Hydrogen near a hard hyperbolic hollow

Let r₁ and r₂ be the distances from z = −0.5 and z = 0.5 on the axis. An electron is kept to r₁ − r₂ > 0.25, with ψ = 0 on the boundary and H = −½∇² − 1/r₂, in atomic units. Enclose E, the lowest level with L_z = 1, in the 3D continuum.

Bounds are rounded outwards (lower ones down, upper ones up), as are the least and greatest ratios before they are added. Gaps come from the printed numbers.

Removing the wall gives E ≥ −1/8.

With ξ, η = (r₁ ± r₂) and ψ = (x + iy) f(ξ)g(η), 2r₁r₂(H − ε)ψ/ψ = α(ξ) + β(η), where
  αf = (1 − ξ²)f″ − 4ξf′ − (½εξ² + ξ)f,
  βg = (η² − 1)g″ + 4ηg′ + (½εη² − η)g.
For positive f and g that vanish at the wall, min α + min β ≥ 0 proves E ≥ ε, and max α + max β ≤ 0 proves E ≤ ε, since (H − ε)ψ/ψ then has one sign (Barta). Write ε = −p²/0.5. Put t = (ξ − 1)/(ξ + 1) in f and η = 1 − 0.75t in g, with derivatives in t from now on. The form f = e^(−pξ)(ξ + 1)^σ u(t), with σ = 0.5/p − 2, keeps α bounded. When a quotient's numerator and denominator are expanded in t^j(1 − t)^(n − j), it is a weighted mean of the ratios of their coefficients.

At p = 0.152:
  361αu = −(361t − 722t² + 361t³)u″ − (722 − 10.488t − 931t²)u′ − (1064.171456 + 1065.75t)u,
  u = 1 + t,
  α = (−1786.171456 − 2119.433456t − 134.75t²)/[361(1 + t)],
  with ratios −1786.171456/361 ≈ −4.948, −5691.776368/1083 ≈ −5.256, −4040.354912/722 ≈ −5.596.
  3βg = −(8t − 3t²)g″ − (16 − 12t)g′ − (3.069312 − 2.353968t + 0.038988t²)g, and a finite β needs g″(1) = −(4/5)g′(1),
  g = (1 − t)(41 − 10t − t²) = 41 − 51t + 9t² + t³,
  β = (690.158208 − 100.794192t − 76.068876t² − 1.964088t³ + 0.038988t⁴)/[3(41 − 10t − t²)],
  with ratios 690.158208/123 ≈ 5.611, 2659.83864/462 ≈ 5.757, 3762.497796/645 ≈ 5.833, 2304.148416/396 ≈ 5.819, 511.37004/90 ≈ 5.682.
Since −5.60 + 5.61 > 0, E ≥ −0.04621.

At p = 0.149:
  22201αu = −(22201t − 44402t² + 22201t³)u″ − (44402 + 2562.204t − 60196t²)u′ − (68672.319599 + 70902t)u,
  u = 1 + 2t,
  α = (−157476.319599 − 213371.047198t − 21412t²)/[22201(1 + 2t)],
  with ratios −157476.319599/22201 ≈ −7.093, −528323.686396/88804 ≈ −5.949, −392259.366797/66603 ≈ −5.890.
  24βg = −(64t − 24t²)g″ − (128 − 96t)g′ − (24.532824 − 18.799236t + 0.2997135t²)g,
  g = (1 − t)(7 − 2t) = 7 − 9t + 2t²,
  β = (980.270232 − 299.3397t − 39.6964665t² + 0.599427t³)/[24(7 − 2t)],
  with ratios 980.270232/168 ≈ 5.835, 2641.470996/456 ≈ 5.793, 2302.4348295/408 ≈ 5.643, 641.8334925/120 ≈ 5.349.
Since −5.88 + 5.84 < 0, E ≤ −0.04440.

Polynomials fitted to flatten α and β do better, and are checked exactly. Numerical solutions guide the fits and each ε. The ranges are taken at ε ≈ E, and gaps are relative to the free level's binding 1/8.
degree | range of α | range of β | lower | upper | relative gap | seconds
2 | 8.2e-4 | 0.49 | −0.0475 | −0.0447 | 0.022 | 0.1
3 | 2.4e-5 | 0.14 | −0.04571 | −0.04499 | 0.0058 | 0.1
4 | 1.4e-6 | 0.025 | −0.04524 | −0.04511 | 0.0010 | 0.1
6 | 1.8e-8 | 4.5e-4 | −0.0451796 | −0.0451773 | 1.8e-5 | 0.1
8 | 8.6e-10 | 8.7e-6 | −0.045178423 | −0.045178379 | 3.5e-7 | 0.2
α and β approach the separation constants −5.741 and 5.741 (uncertified).

Scaling the wall and both foci together:
nucleus's z | lower | upper
0.35 | −0.04412 | −0.04411
0.45 | −0.04482 | −0.04481
0.5 | −0.04518 | −0.04517
0.7 | −0.04670 | −0.04669